Ranking four arrangements of Li₃⁷⁺ at R = 0.5 bohr

Two electrons (three for doublets and quartets) move in the continuum around fixed charges Z = 3, 3 and 3. In atomic units Ĥ is the sum of h = −∇²/2 − ΣZ/r for each electron and the Coulomb energies among the electrons and among the centres. With R = 0.5, the shapes are:
(a) Li(1), Li(2) and Li(3) lie on a line in that order, with spacing R (D∞h)
(b) Li(1) and Li(3) are each a distance R from Li(2), at an angle of 90° (C2v, in the yz plane)
(c) Li(1) and Li(3) are each a distance R from Li(2), at an angle of 120° (C2v, in the yz plane)
(d) Li(1), Li(2) and Li(3) form an equilateral triangle of side R (D3h)
How are their lowest singlets, triplets, doublets and quartets ordered?

Bounds are rounded outwards (lower ones down, upper ones up). Widths come from the printed bounds.

Each shape's own Coulomb energy, and certified bounds on its lowest one-electron levels, are:

shape | centres' energy | lower bounds on the levels of h
(a) | 2·9/0.5 + 9/1 = 45 | 1σg −16.216, 1σu −11.477, 1πu −7.395
(b) | 2·9/0.5 + 9/0.7071 ≈ 48.728 | 1a₁ −17.215, 1b₂ −11.042, 2a₁ −9.290
(c) | 2·9/0.5 + 9/0.866 ≈ 46.39 | 1a₁ −16.618, 1b₂ −11.342, 2a₁ −8.451
(d) | 3·9/0.5 = 54 | 1a₁′ −18.363, 1e′ −10.347, 1a₂″ −8.097

The electrons' repulsion is positive, so filling those levels gives a lower bound, called bare. Bazley's bound restores part of the repulsion, by the Cauchy–Schwarz inequality 1/r₁₂ ≥ (Q r₁₂ Q)⁻¹ on a set Q of orbital pairs. Correlated Gaussians give the upper bound. If that lies below Bazley's bound ρ on the next level of the same symmetry (or a later one, if several are treated together), their residual, weighted by the inverse kinetic energy, gives a third lower bound (Temple and Lehmann). The lowest singlet has no node and so is totally symmetric, while for other spins the lower bounds are taken over every symmetry and Gaussians are tried in the likeliest. The leading configurations' weights are uncertified. Energies below include the centres' own, unrounded. Each enclosure's width is divided by the difference between the table's highest and lowest upper bounds, and braces group overlapping enclosures.

singlet | lowest found | bare | Bazley | best enclosure | width
(a) | ¹Σg⁺ (1σg)² 99% | 12.568 | 14.619 | [14.73726933, 14.73727596] | 0.00013%
(b) | ¹A₁ (1a₁)² 99% | 14.297 | 16.424 | [16.5641200, 16.5641379] | 0.00036%
(c) | ¹A₁ (1a₁)² 99% | 13.156 | 15.239 | [15.3780661, 15.3780867] | 0.00042%
(d) | ¹A₁′ (1a₁′)² over 99% | 17.274 | 19.525 | [19.66596884, 19.66597521] | 0.00013%

So (a) < (c) < (b) < (d), with (a) the lowest of these by at least 0.64079014. Of 6 comparisons with the upper bounds, the bare bounds settle 3, Bazley's 6 and the best 6. Without the centres' energy the order is (d) < (b) < (c) < (a).

triplet | lowest found | bare | Bazley | best enclosure | width
(a) | ³Σu⁺ 1σg 1σu over 99% | 17.307 | 18.595 | [18.61187383, 18.61188242] | 0.00011%
(b) | ³B₂ 1a₁ 1b₂ over 99% | 20.470 | 21.855 | [21.8967840, 21.8968282] | 0.00054%
(c) | ³B₂ 1a₁ 1b₂ over 99% | 18.432 | 19.764 | [19.8044442, 19.8044701] | 0.00032%
(d) | ³E′ 1a₁′ 1e′ over 99% | 25.290 | 26.748 | [26.778011, 26.778208] | 0.0024%

So (a) < (c) < (b) < (d), with (a) the lowest of these by at least 1.19256178. Of 6 comparisons with the upper bounds, the bare bounds settle 5, Bazley's 6 and the best 6. Without the centres' energy the order is (d) < (b) < (c) < (a).

doublet | lowest found | bare | Bazley | best enclosure | width
(a) | ²Σu⁺ | 1.091 | 6.031 | [6.22835, 6.23085] | 0.040%
(b) | ²B₂ | 3.255 | 8.421 | [8.66558, 8.67207] | 0.10%
(d) | ²E′ | 6.927 | 12.307 | [12.5291, 12.5500] | 0.33%

No doublet was sought for (c). For the others (a) < (b) < (d), with (a) the lowest of these by at least 2.43473. Of 3 comparisons with the upper bounds, the bare bounds settle 1, Bazley's 3 and the best 3. Without the centres' energy the order is (d) < (b) < (a).

quartet | lowest found | bare | Bazley | best enclosure | width
(a) | ⁴Πg | 9.912 | 13.468 | [13.4929, 13.5136] | 0.36%
(b) | ⁴B₂ | 11.180 | 15.160 | [15.2278, 15.2488] | 0.37%
(d) | ⁴A₂′ | 14.943 | 19.153 | [19.22904, 19.23300] | 0.069%

No quartet was sought for (c). For the others (a) < (b) < (d), with (a) the lowest of these by at least 1.7142. Of 3 comparisons with the upper bounds, the bare bounds settle 1, Bazley's 3 and the best 3. Without the centres' energy the order is (d) < (b) < (a).